Closed-walk bounds for the Γ-matrix Kitaev model on a partly bond-decorated square-kagome lattice, K = (3, 1)

Spins 3/2, each with five anticommuting Hermitian matrices Γ that square to 1, sit on the infinite square-kagome lattice with an extra site on each bond of one kind. Its 2D cell has ten sites (A1, A2, B1 to B4, C1 to C4), and B3(0,−1) is B3 shifted by (0,−1) cells. Each cell's 16 bonds form two symmetry classes:
class 1, K₁ = 3: A1–B1, A1–B2, A1–B3(0,−1), A1–B4(0,−1), A2–B1(−1,0), A2–B2, A2–B3(−1,0), A2–B4 (original bonds, making a connected net)
class 2, K₂ = 1: B1–C1, B1–C2, B2–C2, B2–C4, B3–C1, B3–C3, B4–C3, B4–C4 (making octagons)
A site uses a different Γ for each of its bonds in H = Σ K ΓᵢΓⱼ. Bound the ground-state energy per site, e, without assuming a flux sector.

Bounds are rounded outwards (lower ones down, upper ones up), and any percentage after “over” down. Gaps come from the printed bounds.

Kitaev's mapping turns H into free Majorana fermions with conserved bond signs uᵢⱼ = −uⱼᵢ = ±1. For the best signs, e = −⟨|ε|⟩/2, averaged over the eigenvalues ε of Mᵢⱼ = iKuᵢⱼ. Row sums show |ε| ≤ 12. The moments μₙ = ⟨εⁿ⟩ count closed walks, and odd loops cancel against their reverses. Let w₁ be the mean product of iu around these loops, from −1 (π flux) to 1:
w₁: A1–B1–C2–B2, four squares a cell
With ΣK² = 36 at A1, 20 at B1 and 2 at C1,
  μ₂ = 16
  μ₄ = 3552/5 + (144/5)w₁
  μ₆ = 184112/5 + (12528/5)w₁
  μ₈ = 10188064/5 + (960768/5)w₁ + (140264/5)v
where −1 ≤ v ≤ 1 averages the 23 further loops a cell that 8 steps can trace.

Per cell, M maps the amplitudes of six A and C sites onto only four B sites, so 1/5 of the modes are zero in every sector. Leaving those out makes μ₀ = 4/5. Cauchy–Schwarz gives e ≥ −√(μ₀μ₂)/2 ≥ −1.7889. An even polynomial that touches t = |ε| from above at 5/2 and 7 uses more:
  527975 + 119751t² − 2048t⁴ + 16t⁶ − 480130t = (2t − 5)²(t − 7)²(431 + 76t + 4t²) ≥ 0.
Averaging gives 480130⟨|ε|⟩ ≤ 7363276/5 − (94464/5)w₁, which is at most 1491548, at w₁ = −1. So e ≥ −372887/240065 > −1.5533.

For a trial sector, take u = 1 along each bond as listed, but −1 on A2–B3(−1,0), B2–C2, B2–C4 and B4–C3, repeated in every cell. Then w₁ = −1, and this sector has μ₄ = 3408/5 and μ₆ = 171584/5. Hölder's inequality gives e ≤ −√(μ₂³/μ₄)/2 ≤ −1.2257, and polynomials under |ε| of degree 8, 12, 16 and 60 give −1.3792, −1.4339, −1.4833 and −1.5042. An uncertified band sum is −1.5043.

Any even polynomial above |ε| on [0, 12] bounds e from below once every loop is given its worst flux. A linear program picks one of each degree, and Sturm's theorem checks it. The last two columns describe the uncertified optimum, and like the gap they use the loop relations.
degree | loop types | e ≥ | with loop relations | relative gap to −1.5042 | touches at t | w₁
2 | 0 | −1.7889 | −1.7889 | 19% | 4.5 | –
4 | 1 | −1.7086 | −1.7086 | 14% | 4.0, 12.0 | −1
6 | 1 | −1.5520 | −1.5520 | 3.2% | 2.4, 7.2 | −1
8 | 10 | −1.5461 | −1.5446 | 2.7% | 2.3, 7.1, 12.0 | −1
10 | 12 | −1.5205 | −1.5173 | 0.87% | 1.9, 5.7, 7.7 | −1
12 | 33 | −1.5205 | −1.5159 | 0.78% | 1.8, 5.5, 7.6, 12.0 | −1
14 | 79 | −1.5183 | −1.5087 | 0.30% | 1.6, 4.1, 6.4, 7.8 | −1
16 | 274 | −1.5183 | −1.5082 | 0.27% | 1.6, 4.0, 6.3, 7.8, 12.0 | −1
The 14132 loop relations at degree 16 are among the linear inequalities that follow when two loops' signs fix that of a third.

The best lower bound is the table's entry for degree 16 with loop relations, from a separate polynomial that isn't printed. So −1.5082 ≤ e ≤ −1.5042. At degree 16 with the loop relations, w₁ ≥ −0.85 would force e ≥ −1.5039, so over 92% of those squares have π flux.